Borromean windows of AAAAB and its parts, in Yukawa wells

Particles move in the three-dimensional continuum at zero total momentum, with H = Σkᵢpᵢ² + gΣxᵢⱼ v(rᵢⱼ), p = −i∇ and v(r) = −exp(−r)/r. Here k = ħ²/2m is 1/10 for A and 1 for B, and x is 0.15 for AA and 1 for AB. Like particles are bosons. For AAA, AAB, AAAA, AAAB and AAAAB, numbered as written, bound the critical g above which H has negative spectrum. Which can be bound while none of their parts is?

Bounds are rounded outwards (lower ones down, upper ones up), which can only narrow a proved window. The table's ratios come from the printed bounds, and are also rounded outwards.

Counting nodes at zero energy shows that p² + gv first binds at g₀ ∈ [1.6798, 1.6799]. So a pair binds at g₀(kᵢ + kⱼ)/x, which is in [2.239, 2.240] for AA and [1.847, 1.848] for AB.
If the kinetic energy T is at least Σaᵢⱼpᵢⱼ², with each pᵢⱼ conjugate to rᵢⱼ, then H ≥ 0 for g ≤ g₀ min(a/x). The naive shares (kᵢ + kⱼ)/(number of bodies − 1) drop each pair's overall motion, and Hall and Post's (kᵢ + kⱼ)(mᵢ + mⱼ)/Σm do not. Better still, take a simplex with squared edges Dᵢⱼ, put (Dⱼₗ − Dᵢₗ)/2Dᵢⱼ of each spectator's pₗ into pᵢⱼ, match T whenever pᵢ = −pⱼ and the rest vanish, and tune D until a is nearly proportional to x. Shares and their equations are exact rationals, used unrounded, and decimals of a/x are rounded down. In the other direction, a trial state has negative energy above g = ⟨T⟩/⟨−Σxv⟩.

AAA. For AA, the naive a/x = 2/3 gives 1.119, and Hall and Post's 8/9 gives 1.493. A Gaussian with ⟨r²⟩ ≈ 4.05 has ⟨T⟩ ≤ 0.2224 and ⟨Σxv⟩ ≤ −0.09229, so its energy is negative from g = 2.410.

AAB. For AA and AB, the naive a/x = (2/3, 11/20) gives 0.923, and Hall and Post's (1.269, 0.5761) gives 0.967. Edges D₁₂ = 11 and D₁₃ = 21 give p₁₂ = (p₁ − p₂)/2 and p₁₃ = (p₁ − p₃)/2 + (5/21)p₂. Matching needs
a₁₂ + 0.1372 a₁₃ ≈ 0.2
(1/4) a₁₂ + 1.5448 a₁₃ ≈ 1.1
so T ≈ 0.1046 p₁₂² + 0.6951 (p₁₃² + p₂₃²). Now a/x ≥ (0.6975, 0.6951), and nothing binds up to 1.167. A Gaussian with ⟨r²⟩ ≈ (2.38, 4.33) has ⟨T⟩ ≤ 0.8211 and ⟨Σxv⟩ ≤ −0.4341, so its energy is negative from g = 1.892.

AAAA. For AA, the naive a/x = 4/9 gives 0.746, and Hall and Post's 2/3 gives 1.119. A Gaussian with ⟨r²⟩ ≈ 4.05 has ⟨T⟩ ≤ 0.3336 and ⟨Σxv⟩ ≤ −0.1845, so its energy is negative from g = 1.809.

AAAB. For AA and AB, the naive a/x = (4/9, 11/30) gives 0.615, and Hall and Post's (0.8602, 0.3903) gives 0.655. Edges D₁₂ = 9 and D₁₄ = 16 give p₁₂ = (p₁ − p₂)/2 and p₁₄ = (p₁ − p₄)/2 + (7/32)(p₂ + p₃). Matching needs
(3/2) a₁₂ + 0.1582 a₁₄ ≈ 0.2
(1/2) a₁₂ + 2.0332 a₁₄ ≈ 1.1
so T ≈ 0.07830 (p₁₂² + p₁₃² + p₂₃²) + 0.5218 (p₁₄² + p₂₄² + p₃₄²). Now a/x ≥ (0.5220, 0.5217), and nothing binds up to 0.876. A Gaussian with ⟨r²⟩ ≈ (2.64, 4.49) has ⟨T⟩ ≤ 0.9846 and ⟨Σxv⟩ ≤ −0.6933, so its energy is negative from g = 1.421.

AAAAB. For AA and AB, the naive a/x = (1/3, 11/40) gives 0.461, and Hall and Post's (0.6504, 0.2951) gives 0.495. Edges D₁₂ = 10 and D₁₅ = 17 give p₁₂ = (p₁ − p₂)/2 and p₁₅ = (p₁ − p₅)/2 + (7/34)(p₂ + p₃ + p₄). Matching needs
2 a₁₂ + 0.1730 a₁₅ ≈ 0.2
(3/4) a₁₂ + 2.4948 a₁₅ ≈ 1.1
so T ≈ 0.06351 (p₁₂² + p₁₃² + p₁₄² + p₂₃² + p₂₄² + p₃₄²) + 0.4218 (p₁₅² + p₂₅² + p₃₅² + p₄₅²). Now a/x ≥ (0.4234, 0.4218), and nothing binds up to 0.708. A Gaussian with ⟨r²⟩ ≈ (2.82, 4.60) has ⟨T⟩ ≤ 1.131 and ⟨Σxv⟩ ≤ −0.9833, so its energy is negative from g = 1.151.

Sums of correlated Gaussians (their number and time in brackets) give upper bounds. The last column is the critical g relative to the g at which one of the cluster's pairs first binds, so it is at most 1.
cluster | critical g ≥ | ≤, small basis | ≤, large basis | ratio
AAA | 1.493 | 1.821 (8, 0.2 s) | 1.814 (32, 3.1 s) | [0.666, 0.811]
AAB | 1.167 | 1.441 (8, 0.1 s) | 1.426 (32, 1.1 s) | [0.631, 0.773]
AAAA | 1.119 | 1.473 (6, 0.8 s) | 1.465 (28, 19 s) | [0.499, 0.655]
AAAB | 0.876 | 1.162 (6, 0.2 s) | 1.147 (28, 5.1 s) | [0.474, 0.622]
AAAAB | 0.708 | 0.973 (6, 1.7 s) | 0.964 (28, 36 s) | [0.383, 0.522]
AAA is bound with no bound part for 1.814 < g ≤ 2.239. AAB is bound with no bound part for 1.426 < g ≤ 1.847. AAAA is bound with no bound part for 1.465 < g ≤ 1.493. AAAB is bound with no bound part for 1.147 < g ≤ 1.167. AAAAB has negative spectrum before any pair does, but AAAB is only excluded up to 0.876, so which of them binds first is undecided.